Sobolev-type inequalities for a Coulomb-plus-linear potential in five dimensions

(a) A particle in five dimensions has H = −∇² + V with V = r − 16/r (ħ²/2m = 1). E₀ is its lowest energy with angular momentum ℓ = 2. Bound E₀ from below by integrals over the classically allowed region.
(b) As in (a), with V = 2r − 16/r.
(c) As in (a), with V = 9r − 16/r.

Bounds are rounded outwards (lower ones down, upper ones up), and integrals are rounded up. Gaps and percentages come from the rounded numbers as printed.

(a) Writing ψ = r²Yf(r), with Y a spherical harmonic, makes f a radial function in 9 dimensions, with ∇²f = f″ + 8f′/r and weight r⁸.

On the line, a well −v binds with energy at most κ², where κ^(2p − 1) = Cₚ∫vᵖ, C₁ = 1/2, C₂ = 3/16 and C₃ = 5/36 (Keller's sharp form of Sobolev's inequality). In the variable ln r, H ≥ μ says that the well r²(μ − V) binds with κ ≤ 7/2. V increases, so for μ = V(R) it is enough that Cₚ∫r^(2p − 1)(μ − V)ᵖ dr over (0, R) is at most (7/2)^(2p − 1).

With r = Rs, μ − V = a(1 − s) + b(1/s − 1), where a = R and b = 16/R. Let Iₚ = ∫r^(2p − 1)(μ − V)ᵖ over (0, R).

I₁ = R²(a/6 + b/2) = R³/6 + 8R. At R = 0.8, with each term rounded up, that is at most 0.086 + 6.4 = 6.486, within the allowed 7, so E₀ ≥ 0.8 − 16/0.8 = −96/5 = −19.2.

I₂ = R⁴(a²/60 + ab/15 + b²/12) = R⁶/60 + 16R⁴/15 + 64R²/3. At R = 2.7, with each term rounded up, that is at most 6.5 + 56.7 + 155.6 = 218.8, within the allowed 686/3, so E₀ ≥ 2.7 − 16/2.7 = −871/270 > −3.2260.

I₃ = R⁶(a³/504 + 3a²b/280 + 3ab²/140 + b³/60) = R⁹/504 + 6R⁷/35 + 192R⁵/35 + 1024R³/15. At R = 3.03, with each term rounded up, that is at most 43 + 402 + 1402 + 1900 = 3747, within the allowed 151263/40, so E₀ ≥ 3.03 − 16/3.03 > −2.2506.

Upper bound. The mean energy of any trial state is at least E₀. Take f = φ = r^(2/5) e^(−13r/5), so that f′/φ = 2/(5r) − 13/5. Averaging over the normalized φ², ⟨rⁿ⁺¹⟩/⟨rⁿ⟩ = (5n + 49)/26, so ⟨1/r²⟩ = 13/33, ⟨1/r⟩ = 13/22 and ⟨r⟩ = 49/26. Then
  kinetic = ⟨169/25 − 52/(25r) + 4/(25r²)⟩ = 169/25 − 338/275 + 52/825 = 923/165
  potential = ⟨r − 16/r⟩ = 49/26 − 104/11 = −2165/286
and E₀ ≤ 923/165 − 2165/286 = −8477/4290 < −1.9759.

So −2.2506 ≤ E₀ ≤ −1.9759, a gap of 4.8% of the kinetic energy (5.70). Numerically (uncertified) E₀ ≈ −1.97948. On the same scale the lower bounds −19.2000, −3.2260 and −2.2506 miss it by 302%, 22% and 4.8%, and the upper by 0.063%.

(b) With r = Rs, μ − V = a(1 − s) + b(1/s − 1), where a = 2R and b = 16/R.

I₁ = R²(a/6 + b/2) = R³/3 + 8R. At R = 0.8, with each term rounded up, that is at most 0.171 + 6.4 = 6.571, within the allowed 7, so E₀ ≥ 2·0.8 − 16/0.8 = −92/5 = −18.4.

I₂ = R⁴(a²/60 + ab/15 + b²/12) = R⁶/15 + 32R⁴/15 + 64R²/3. At R = 2.45, with each term rounded up, that is at most 14.5 + 76.9 + 128.1 = 219.5, within the allowed 686/3, so E₀ ≥ 2·2.45 − 16/2.45 = −799/490 > −1.6307.

I₃ = R⁶(a³/504 + 3a²b/280 + 3ab²/140 + b³/60) = R⁹/63 + 24R⁷/35 + 384R⁵/35 + 1024R³/15. At R = 2.7, with each term rounded up, that is at most 122 + 718 + 1575 + 1344 = 3759, within the allowed 151263/40, so E₀ ≥ 2·2.7 − 16/2.7 = −71/135 > −0.5260.

Upper bound. Take f = φ = r^(3/5) e^(−3r), so that f′/φ = 3/(5r) − 3. Averaging over the normalized φ², ⟨rⁿ⁺¹⟩/⟨rⁿ⟩ = (5n + 51)/30, so ⟨1/r²⟩ = 450/943, ⟨1/r⟩ = 15/23 and ⟨r⟩ = 17/10. Then
  kinetic = ⟨9 − 18/(5r) + 9/(25r²)⟩ = 9 − 54/23 + 162/943 = 6435/943
  potential = ⟨2r − 16/r⟩ = 17/5 − 240/23 = −809/115
and E₀ ≤ 6435/943 − 809/115 = −994/4715 < −0.2108.

So −0.5260 ≤ E₀ ≤ −0.2108, a gap of 4.5% of the kinetic energy (6.94). Numerically (uncertified) E₀ ≈ −0.21760. On the same scale the lower bounds −18.4000, −1.6307 and −0.5260 miss it by 262%, 20% and 4.4%, and the upper by 0.098%.

(c) With r = Rs, μ − V = a(1 − s) + b(1/s − 1), where a = 9R and b = 16/R.

I₁ = R²(a/6 + b/2) = 3R³/2 + 8R. At R = 0.75, with each term rounded up, that is at most 0.633 + 6 = 6.633, within the allowed 7, so E₀ ≥ 9·0.75 − 16/0.75 = −175/12 > −14.584.

I₂ = R⁴(a²/60 + ab/15 + b²/12) = 27R⁶/20 + 48R⁴/5 + 64R²/3. At R = 1.82, with each term rounded up, that is at most 49.1 + 105.4 + 70.7 = 225.2, within the allowed 686/3, so E₀ ≥ 9·1.82 − 16/1.82 = 34529/4550 > 7.588.

I₃ = R⁶(a³/504 + 3a²b/280 + 3ab²/140 + b³/60) = 81R⁹/56 + 486R⁷/35 + 1728R⁵/35 + 1024R³/15. At R = 1.93, with each term rounded up, that is at most 538 + 1386 + 1323 + 491 = 3738, within the allowed 151263/40, so E₀ ≥ 9·1.93 − 16/1.93 > 9.079.

Upper bound. Take f = φ = r^(4/3) e^(−14r/3), so that f′/φ = 4/(3r) − 14/3. Averaging over the normalized φ², ⟨rⁿ⁺¹⟩/⟨rⁿ⟩ = (3n + 35)/28, so ⟨1/r²⟩ = 49/58, ⟨1/r⟩ = 7/8 and ⟨r⟩ = 5/4. Then
  kinetic = ⟨196/9 − 112/(9r) + 16/(9r²)⟩ = 196/9 − 98/9 + 392/261 = 1078/87
  potential = ⟨9r − 16/r⟩ = 45/4 − 14 = −11/4
and E₀ ≤ 1078/87 − 11/4 = 3355/348 < 9.641.

So 9.079 ≤ E₀ ≤ 9.641, a gap of 4.5% of the kinetic energy (12.6). Numerically (uncertified) E₀ ≈ 9.6181. On the same scale the lower bounds −14.584, 7.588 and 9.079 miss it by 192%, 16% and 4.3%, and the upper by 0.18%.